Casimir inequalities for the spin-(3/2, 1) Heisenberg ladder with unequal legs

Each cell n ∈ ℤ has spins aₙ and bₙ of lengths 3/2 and 1 (ħ = 1), and

H = Σₙ [2 aₙ·aₙ₊₁ + 3 bₙ·bₙ₊₁ + aₙ·bₙ].

Bound the ground-state energy per cell, e, in exact rationals by adding angular momenta.

Bounds and percentage ranges are rounded outwards (lower ends down, upper ends up), but a fraction's decimal after ≈ is rounded to the nearest. The gap and percentages come from the printed bounds.

Averaged over n, let x = ⟨aₙ·aₙ₊₁⟩, y = ⟨bₙ·bₙ₊₁⟩ and z = ⟨aₙ·bₙ⟩, so that e = 2x + 3y + z. A block here is two groups of spins, with one coupling inside each and one between them. The pairs in a group of total length A add up to [A(A + 1) − Σs(s + 1)]/2, and groups of lengths A ≥ B have a scalar product in [−B(A + 1), AB]. A block's lowest level is a linear inequality on the means, and a linear program combines these.

Single bonds give x ≥ −15/4, y ≥ −2 and z ≥ −5/2, so e ≥ −15/2 − 6 − 5/2 = −16.

Blocks of three spins:
- a₂·(a₁ + a₃) ≥ −3/2×(3 + 1), so x ≥ −3 (the last optimum had −15/4).
- b₂·(b₁ + b₃) ≥ −1×(2 + 1), so y ≥ −3/2 (was −2).
- b₂·(b₁ + a₂) ≥ −1×(5/2 + 1), so y + z ≥ −7/2 (was −9/2).
Then e = 2x + 2y + (y + z) ≥ −6 − 3 − 7/2 = −25/2 = −12.5. An optimal point is x = −3, y = −3/2, z = −2.

Blocks of four spins:
- b₂·(b₁ + a₂ + b₃) ≥ −1×(7/2 + 1), so 2y + z ≥ −9/2 (was −5).
Then e = 2x + y + (2y + z) ≥ −6 − 3/2 − 9/2 = −12. An optimal point is x = −3, y = −3/2, z = −3/2. Such blocks of five or six gain nothing in x, y and z alone.

All two-group blocks of up to six among seven consecutive spins (ordered a₁, b₁, a₂, …), with 10 unknowns, stay at −12.

From above, take products of blocks in which two groups at full length are coupled to their least total spin. The projection theorem gives the moments, and a bond between blocks has their product. Periods of 1, 2, 3 and 4 cells were searched.
- Single spins, repeated every two cells: point a₁, b₂ up and b₁, a₂ down. Then x = −9/4, y = −1 and z = −3/2, so e ≤ −9.
- Pairs: nothing lower was found.
- Up to five spins, repeated every four cells: couple a₁ + b₂ + a₃ (spin 4) with a₂ to total spin 5/2, pointing up, so that, for example, ⟨a₂·b₂⟩ = −15/8, ⟨a₁·a₂⟩ = −45/16, ⟨bᶻ₂⟩ = 25/28, ⟨aᶻ₁⟩ = 75/56 and ⟨aᶻ₂⟩ = −15/14; couple b₃ + a₄ + b₅ (spin 7/2) with b₄ to total spin 5/2, pointing down, so that, for example, ⟨a₄·b₄⟩ = −27/14, ⟨b₃·b₄⟩ = −9/7, ⟨aᶻ₄⟩ = −135/98, ⟨bᶻ₃⟩ = −45/49 and ⟨bᶻ₄⟩ = 5/7. Then x = (−2×45/16 − 2×10125/5488)/4 = −3195/1372, y = (−2×1125/1372 − 2×9/7)/4 = −2889/2744 and z = (−2×3375/2744 − 15/8 − 27/14)/4 = −17187/10976, so e ≤ −102975/10976 ≈ −9.3818.

Numerically, locally translation-invariant density matrices on 7 spins certify e ≥ −11.400 (2 s for the best cluster tried), and a matrix-product state of bond dimension 32 certifies e ≤ −10.938 (0.8 s). The gap between the rational bounds −12 and −102975/10976 is 2.62, about 24% of |e| ≈ 10.938. By the numerical bounds, the rational lower bound's own error is 22 to 41% of that gap.

The matrix-product state has x = −2.750, y = −1.319 and z = −1.481 (uncertified). Its excess over −12, which includes its own error, is the sum of each inequality's slack times its multiplier:

inequality | slack | multiplier | product
x ≥ −3 | 0.250 | 2 | 0.500
y ≥ −3/2 | 0.181 | 1 | 0.181
2y + z ≥ −9/2 | 0.381 | 1 | 0.381

These products, from the rounded means, add up to 1.062.

With coupling J on the z bonds, e = 2x + 3y + Jz. Other blocks then matter too:
- a₂·(a₁ + b₂ + a₃) ≥ −3/2×(4 + 1), so 2x + z ≥ −15/2.

J | optimal x, y, z | e ≥
0 to 5/2 | −3, −3/2, −3/2 | −21/2 − (3/2)J
5/2 to 12 | −5/2, −1, −5/2 | −8 − (5/2)J